Temple and Lehmann bounds for a Martin-type power law for strangeonium in the d wave

In the continuum in three dimensions, H = −2∇² + V(r), in GeV and GeV⁻¹, for two quarks of mass 0.5, with V(r) = 7r^(1/10) − 8. Bound the lowest level E with ℓ = 2, using N-term polynomials in r times r³ e^(−0.5r) or in r² times r³ e^(−0.03r²) as reduced radial functions. Errors are relative to the kinetic energy.

Bounds are rounded outwards (lower ones down, upper ones up), and Temple's parameter ρ is rounded down. Errors and the gap come from the printed numbers.

Temple's bound, E ≥ ⟨H⟩ − σ²/(ρ − ⟨H⟩) with σ² = ⟨H²⟩ − ⟨H⟩², follows from (H − E)(H − ρ) ≥ 0. It needs a ρ above ⟨H⟩ and no higher than the rest of this sector's spectrum. Interval arithmetic shows V + 12/r² ≥ 1.5565 + 0.0567675/sinh²(0.087r) − 1.3710622842 sech²(0.087r). That Pöschl–Teller potential, a constant plus 2[α²s(s − 1)/sinh²(αr) − α²b(b + 1) sech²(αr)] with α = 0.087, s = 2.5 and b = 9.03, adds 2[−α²(b − s − 2n)²] to that constant for n nodes. It therefore has its second level at 1.5565 + 2[−(0.087·4.53)²] ≈ 1.2459, so take ρ = 1.24. For reference, node counting gives 0.929300019 < E < 0.929300021, with a kinetic energy near 0.425. The tables give the N-term Ritz upper bound, that state's variance and Temple bound, and Lehmann's lower bound. Brackets give errors from the middle of the node count's interval.

For u = r³ e^(−0.5r), Hu/u = 6/r − 8.5 + 7r^(1/10). ⟨1/r⟩ = 1/6 ≈ 0.16666667 and ⟨r^(1/10)⟩ ≈ 1.2068845, so ⟨H⟩ ≈ 0.948192. The square is 36/r² − 102/r + 84/r^(9/10) + 72.25 − 119r^(1/10) + 49r^(1/5), so ⟨H²⟩ ≈ 1.200000 − 17.000000 + 16.619393 + 72.250000 − 143.619259 + 71.479963 ≈ 0.93010 and σ² ≈ 0.03103. Temple subtracts 0.03103/0.2918 ≈ 0.1063.
With u normalized and ru added, the matrices of 1, H and H² are S ≈ [[1, 7], [7, 56]], H ≈ [[0.948192, 6.48216], [6.48216, 53.8555]] and G ≈ [[0.930097, 5.96428], [5.96428, 52.3914]]. From the unrounded entries, Ritz's equation is λ² − 2.31485λ + 1.29242 ≈ 0. Lehmann's bound, the best Temple bound in the span, is the root below ρ of det(G − ρH − λ(H − ρS)), here λ² − 3.84502λ + 2.70459 ≈ 0.
N | Ritz | its σ² | its Temple bound | Lehmann
1 | 0.9482 (4.4%) | 0.0310 | 0.841 (21%) | 0.841 (21%)
2 | 0.9402 (2.6%) | 0.0116 | 0.901 (6.7%) | 0.9267 (0.61%)
3 | 0.92974 (0.10%) | 0.000503 | 0.9281 (0.28%) | 0.92855 (0.18%)
4 | 0.92955 (0.059%) | 0.000863 | 0.9267 (0.61%) | 0.92870 (0.14%)
6 | 0.9293026 (0.00061%) | 4.10×10⁻⁶ | 0.929289 (0.0026%) | 0.929290 (0.0024%)
8 | 0.92930044 (0.000099%) | 2.27×10⁻⁶ | 0.9292931 (0.0016%) | 0.9292973 (0.00064%)
At N = 8 (60 ms), the Ritz state's innermost 1% of probability carries 76% of σ², and its outermost 1% carries 10%. The node count's ρ = 1.258 would take Lehmann's bound to 0.9292977 (0.00055%).

For u = r³ e^(−0.03r²), Hu/u = −7.16 + 7r^(1/10) − 0.0072r². ⟨r^(1/10)⟩ ≈ 1.21681779 and ⟨r²⟩ = 175/3 ≈ 58.3333333, so ⟨H⟩ ≈ 0.9377245. The square is 51.2656 − 100.24r^(1/10) + 49r^(1/5) + 0.103104r² − 0.1008r^(21/10) + 0.00005184r⁴, so ⟨H²⟩ ≈ 51.2656000 − 121.9738149 + 72.6106116 + 6.0144000 − 7.2571013 + 0.2268000 ≈ 0.886495 and σ² ≈ 0.007168. Temple subtracts 0.007168/0.3023 ≈ 0.02371.
Adding r²u gives S ≈ [[1, 58.3333], [58.3333, 4375]], H ≈ [[0.937725, 54.7987], [54.7987, 4471.54]] and G ≈ [[0.886495, 51.9329], [51.9329, 4718.68]]. From the unrounded entries, Ritz's equation is λ² − 2.243215λ + 1.224180 ≈ 0. Lehmann's is λ² − 2.52440λ + 1.47191 ≈ 0.
N | Ritz | its σ² | its Temple bound | Lehmann
1 | 0.9378 (2.0%) | 0.00717 | 0.914 (3.6%) | 0.914 (3.6%)
2 | 0.9377 (2.0%) | 0.00716 | 0.914 (3.6%) | 0.914 (3.6%)
3 | 0.93041 (0.26%) | 0.00197 | 0.9240 (1.2%) | 0.9254 (0.92%)
4 | 0.93014 (0.20%) | 0.00157 | 0.9250 (1.0%) | 0.9256 (0.87%)
6 | 0.92947 (0.040%) | 0.000513 | 0.9278 (0.35%) | 0.9279 (0.33%)
8 | 0.929351 (0.012%) | 0.0002146 | 0.92866 (0.15%) | 0.92871 (0.14%)
At N = 8 (0.1 s), the Ritz state's innermost 1% of probability carries 57% of σ², and its outermost 1% carries 6%.

With ρ = 1.24, the tables give at best 0.9292973 ≤ E ≤ 0.92930044, a gap of 0.00074%.